The three lowest ¹D° levels of H⁻, with the repulsion screened at κ = 0.03

Two electrons move in continuous space around a fixed nucleus of charge 1. In atomic units,
H = p₁²/2 + p₂²/2 − 1/r₁ − 1/r₂ + exp(−0.03r₁₂)/r₁₂.
The ¹D° sector has L = 2, odd parity and symmetry in the positions of 1 and 2. It has no s orbitals, so its continuum starts at E∞ = −0.125, the 2p energy of H. Enclose its lowest levels E₁ ≤ E₂ ≤ E₃, relative to the binding energies Bₖ = E∞ − Eₖ, taking the bound on E₄ from a homotopy.

Bounds and the final ranges are rounded outwards (lower ends down, upper ends up), but Ritz values along the path to the nearest. Gaps, shortfalls and margins come from the printed numbers, unless stated otherwise.

The start. Dropping exp(−0.03r₁₂)/r₁₂ leaves the hydrogenic H(0), whose lowest ¹D° levels are at least −0.180556 (2p3d), −0.156250 (2p4d), −0.145000 (2p5d), −0.138889 (2p6d), −0.135205 (2p7d), −0.132813 (2p8d), −0.131173 (2p9d), −0.130000 (2p10d), −0.129133 (2p11d), −0.128473 (2p12d) and −0.127959 (2p13d).

The homotopy. H(t) = H(0) + t × exp(−0.03r₁₂)/r₁₂ increases with t, so a lower bound on a level holds for all later t. Each step picks a t at which level j is still under the known bound ρ on level j + 1, and bounds level j by Temple's inequality, Eⱼ ≥ ⟨H⟩ − σ²/(ρ − ⟨H⟩), for a function of 179 terms with variance σ². It starts from H(0)'s level 7, and rounds each bound down:
t | known | ⟨H(t)⟩ | σ² | new
0.475 | E₇ ≥ −0.131173 | −0.1311996 | 5.95e-10 | E₆ ≥ −0.131222
0.86 | E₆ ≥ −0.131222 | −0.1312497 | 5.02e-10 | E₅ ≥ −0.131268
1 | E₅ ≥ −0.131268 | −0.1321156 | 7.57e-10 | E₄ ≥ −0.132117
So the index falls from 7 to 4, and that level's Ritz value at t = 1 is −0.132116.

The lowest Ritz values along the path, in the homotopy's space of 179 terms:
t | E₁ | E₂ | E₃ | E₄ | E₅
0 | −0.180556 | −0.156250 | −0.145000 | −0.138889 | −0.135204
0.25 | −0.164978 | −0.148793 | −0.141066 | −0.136640 | −0.133823
0.5 | −0.152601 | −0.143129 | −0.138035 | −0.134838 | −0.132668
0.75 | −0.144106 | −0.138990 | −0.135659 | −0.133336 | −0.131656
1 | −0.139513 | −0.136249 | −0.133878 | −0.132116 | −0.130788

Temple and Lehmann. Take the bound on E₄ as ρ = −0.132117. No level lies between E₃ and ρ, so (H − E₃)(H + 0.132117) ≥ 0. Any ψ with ⟨H⟩ < −0.132117 and variance σ² then gives E₃ ≥ ⟨H⟩ − σ²/(−0.132117 − ⟨H⟩). Temple's bound uses the third Rayleigh–Ritz function, and Lehmann's the function that maximizes the right-hand side, among
ψ = [Aw₂P(Ω) + Aw₁P(Ω − 2)] exp(−0.5r₁ − 0.1r₂) + Aw₂P(Ω − 2) exp(−0.75r₁ − 0.75r₂) + (1 ↔ 2),
where wⱼ = xⱼ + iyⱼ, A = w₁z₂ − z₁w₂, and each P(n) is any polynomial of degree n in r₁, r₂, r₁₂ (absent for n < 0). The table gives the Ritz upper bound, that function's variance, the two lower bounds, and the gap from Lehmann to Ritz.
Ω | terms | Ritz | σ² | Temple | Lehmann | gap/B₃ | seconds
1 | 4 | −0.0533 | 0.00187 | – | – | – | 0.07
2 | 12 | −0.1314 | 1.05e-4 | – | – | – | 0.2
3 | 28 | −0.1337 | 5.04e-6 | −0.1369 | −0.1351 | 0.16 | 0.4
4 | 55 | −0.133819 | 5.06e-6 | −0.1368 | −0.133915 | 0.011 | 0.8
5 | 96 | −0.133869 | 4.28e-7 | −0.13412 | −0.133890 | 0.0024 | 2
6 | 154 | −0.1338772 | 4.38e-8 | −0.133903 | −0.1338795 | 2.6e-4 | 3
Up to Ω = 2 the Ritz value exceeds −0.132117, so no lower bound is given. Interval arithmetic certifies −0.1338795 ≤ E₃ ≤ −0.1338772, and the upper bound gives the scale B₃ ≈ 0.008877.

A certificate of 12 terms:
ψ = (1 − 0.241r₂ − 0.057r₁₂ + 0.0108r₂² + 0.00219r₁r₂ + 0.00282r₂r₁₂ − 0.00219r₁r₁₂ − 0.000122r₂³ − 0.000052r₁r₂² − 0.0000313r₂²r₁₂ + 0.0000518r₁r₂r₁₂) Aw₂ exp(−0.5r₁ − 0.1r₂) + (−2.58r₂) Aw₂ exp(−0.75r₁ − 0.75r₂) + (1 ↔ 2)
has ⟨H⟩ ≈ −0.13410 and σ² ≈ 2.12e-6. Subtracting 2.12e-6/0.001983 gives E₃ ≥ −0.1352, which is 0.15 B₃ short of the upper bound. Refitting without each term in turn, with unrounded coefficients, multiplies the shortfall by 1.1, 1.4, 1.2, 1.7, 1.0, 1.2, 1.0, 2.0, 1.0, 1.2, 1.0, 1.1.

What mattered for E₃. With the space at Ω = 5 restricted in one way at a time, the unrounded bounds lie this far from the unrounded Ritz value at Ω = 6, in units of B₃:
restriction | terms | Ritz above | Lehmann below
full space | 96 | 8.3e-4 | 0.0014
without exp(−0.75r₁ − 0.75r₂) | 76 | 0.0010 | 0.0031
no r₁₂ in P | 41 | 0.0074 | 0.015
even powers of r₁₂ in P | 60 | 0.0023 | 0.0076
P linear in r₁₂ | 68 | 8.4e-4 | 0.0015
P quadratic in r₁₂ | 84 | 8.3e-4 | 0.0014
only the factor Aw₂ | 76 | 0.0010 | 0.0033

Level 2. The lower bound on E₃, rounded down, now serves as ρ = −0.13388, with
ψ = [Aw₂P(Ω) + Aw₁P(Ω − 2)] exp(−0.5r₁ − 0.13r₂) + Aw₂P(Ω − 2) exp(−0.75r₁ − 0.75r₂) + (1 ↔ 2).
Ω | terms | Ritz | σ² | Temple | Lehmann | gap/B₂ | seconds
1 | 4 | −0.132 | 1.40e-4 | – | – | – | 0.07
2 | 12 | −0.13585 | 1.51e-5 | −0.1436 | −0.1392 | 0.30 | 0.2
3 | 28 | −0.136245 | 2.66e-7 | −0.13636 | −0.136317 | 0.0064 | 0.4
4 | 55 | −0.136247 | 2.70e-7 | −0.13637 | −0.136260 | 0.0012 | 0.7
5 | 96 | −0.13624877 | 1.55e-8 | −0.1362554 | −0.1362501 | 1.2e-4 | 1
6 | 154 | −0.136248856 | 1.93e-9 | −0.13624968 | −0.13624913 | 2.4e-5 | 3
Up to Ω = 1 the Ritz value exceeds −0.13388, so no lower bound is given. So −0.13624913 ≤ E₂ ≤ −0.136248856, and the upper bound gives the scale B₂ ≈ 0.01125.

A certificate of 11 terms:
ψ = (1 − 0.129r₂ + 0.057r₁₂ + 0.0102r₂² − 0.00514r₁r₂ − 0.00252r₂r₁₂ + 0.00509r₁r₁₂ − 0.000196r₂³ + 0.00013r₁r₂² + 0.0000262r₂²r₁₂ − 0.000129r₁r₂r₁₂) Aw₂ exp(−0.5r₁ − 0.13r₂) + (1 ↔ 2)
has ⟨H⟩ ≈ −0.136239 and σ² ≈ 3.66e-7. Subtracting 3.66e-7/0.002359 gives E₂ ≥ −0.13640, which is 0.013 B₂ short of the upper bound. Refitted without each term in turn, the shortfall grows by factors of 4.5, 3.5, 2.8, 8.8, 2.9, 1.9, 2.9, 18, 2.0, 1.4, 2.0.

Where the slack in E₂ is. By quadrature, each range of the larger distance holds these shares of the Ritz function's probability and variance:
max(r₁, r₂) | probability at Ω = 5 | σ² at Ω = 2 | σ² at Ω = 5
below 2 | < 0.1% | 4.0% | 12.5%
2 to 10 | 0.4% | 61.0% | 52.0%
10 to 50 | 32.8% | 28.8% | 26.6%
50 to 100 | 66.3% | 6.2% | 6.7%
above 100 | 0.5% | < 0.1% | 2.2%

Level 1. The lower bound on E₂, rounded down, now serves as ρ = −0.13625, with
ψ = [Aw₂P(Ω) + Aw₁P(Ω − 2)] exp(−0.5r₁ − 0.17r₂) + Aw₂P(Ω − 2) exp(−0.75r₁ − 0.75r₂) + (1 ↔ 2).
Ω | terms | Ritz | σ² | Temple | Lehmann | gap/B₁ | seconds
0 | 1 | −0.135 | 1.56e-4 | – | – | – | 0.03
1 | 4 | −0.13878 | 1.802e-5 | −0.1460 | −0.1444 | 0.39 | 0.05
2 | 12 | −0.139456 | 2.84e-6 | −0.14035 | −0.13962 | 0.011 | 0.2
3 | 28 | −0.13951236 | 1.36e-7 | −0.139555 | −0.139523 | 7.3e-4 | 0.3
4 | 55 | −0.13951341 | 3.29e-9 | −0.1395145 | −0.13951406 | 4.5e-5 | 0.6
5 | 96 | −0.139513425 | 3.24e-10 | −0.139513525 | −0.139513476 | 3.5e-6 | 2
6 | 154 | −0.1395134259 | 3.54e-11 | −0.139513437 | −0.1395134319 | 4.1e-7 | 3
Up to Ω = 0 the Ritz value exceeds −0.13625, so no lower bound is given. At Ω = 2, by the unrounded values, Lehmann gives up about 7.0e-5 in ⟨H⟩ to cut σ² from 2.84e-6 to 7.11e-7. So −0.1395134319 ≤ E₁ ≤ −0.1395134259, and the upper bound gives the scale B₁ ≈ 0.01451.

A certificate of 10 terms:
ψ = (1 + 0.12r₁₂ + 0.0028r₂² − 0.012r₁r₂ − 0.0044r₂r₁₂ + 0.012r₁r₁₂ + 0.00033r₂³ + 0.000087r₂²r₁₂) Aw₂ exp(−0.5r₁ − 0.17r₂) + (−0.27 + 0.0082r₂) Aw₁ exp(−0.5r₁ − 0.17r₂) + (1 ↔ 2)
has ⟨H⟩ ≈ −0.1395071 and σ² ≈ 1.14e-7. Subtracting 1.14e-7/0.0032571 gives E₁ ≥ −0.139543, which is 0.0020 B₁ short of the upper bound. Refitted without each term in turn, the shortfall grows by factors of 9.4, 5.0, 1.5, 15, 1.7, 15, 8.9, 1.5, 2.0, 1.3.

Uncertified moments of three trial functions for E₁, where a cusp is the mean logarithmic slope of ψ/A at contact:
function | Ritz, Ω = 2 | Lehmann, Ω = 2 | Ritz, Ω = 6
⟨r₁⟩ = ⟨r₂⟩ | 19.33 | 18.30 | 20.28
⟨r₁₂⟩ | 34.17 | 32.16 | 36.05
⟨1/r₁₂⟩ | 0.03252 | 0.03474 | 0.03121
cusp in r₁ (Kato's value: −0.5) | −0.5005 | −0.5000 | −0.5000

What the starting level buys:
start at t = 0 | steps in t | E₄ ≥ | margin over E₃'s upper bound, in B₃
E₄ ≥ −0.138889 | none | −0.138889 | too low
E₅ ≥ −0.135205 | 0.44 | −0.135275 | too low
E₆ ≥ −0.132813 | 0.46, 0.83 | −0.132926 | 0.11
E₇ ≥ −0.131173 | 0.475, 0.86, 1 | −0.132117 | 0.20
E₈ ≥ −0.13 | 0.485, 0.88, 1, 1 | −0.132117 | 0.20
E₉ ≥ −0.129133 | 0.495, 0.895, 1, 1, 1 | −0.132117 | 0.20
E₁₀ ≥ −0.128473 | 0.5, 0.9, 1, 1, 1, 1 | −0.132117 | 0.20
E₁₁ ≥ −0.127959 | 0.5, 0.905, 1, 1, 1, 1, 1 | −0.132117 | 0.20

What follows. One unit of energy is about 27.211 eV, and the approximate values come from the lower ends. The last 2 columns show how far each lower bound falls short of the best upper one, divided by that level's scale.
k | Bₖ | ≈ Bₖ in eV | H(0) | Lehmann
1 | 0.0145134259 to 0.0145134319 | 0.395 | 2.8 | 4.1e-7
2 | 0.011248856 to 0.011249130 | 0.306 | 1.8 | 2.4e-5
3 | 0.0088772 to 0.0088795 | 0.242 | 1.3 | 2.6e-4
The fourth ¹D° level is bound by at most 0.0072.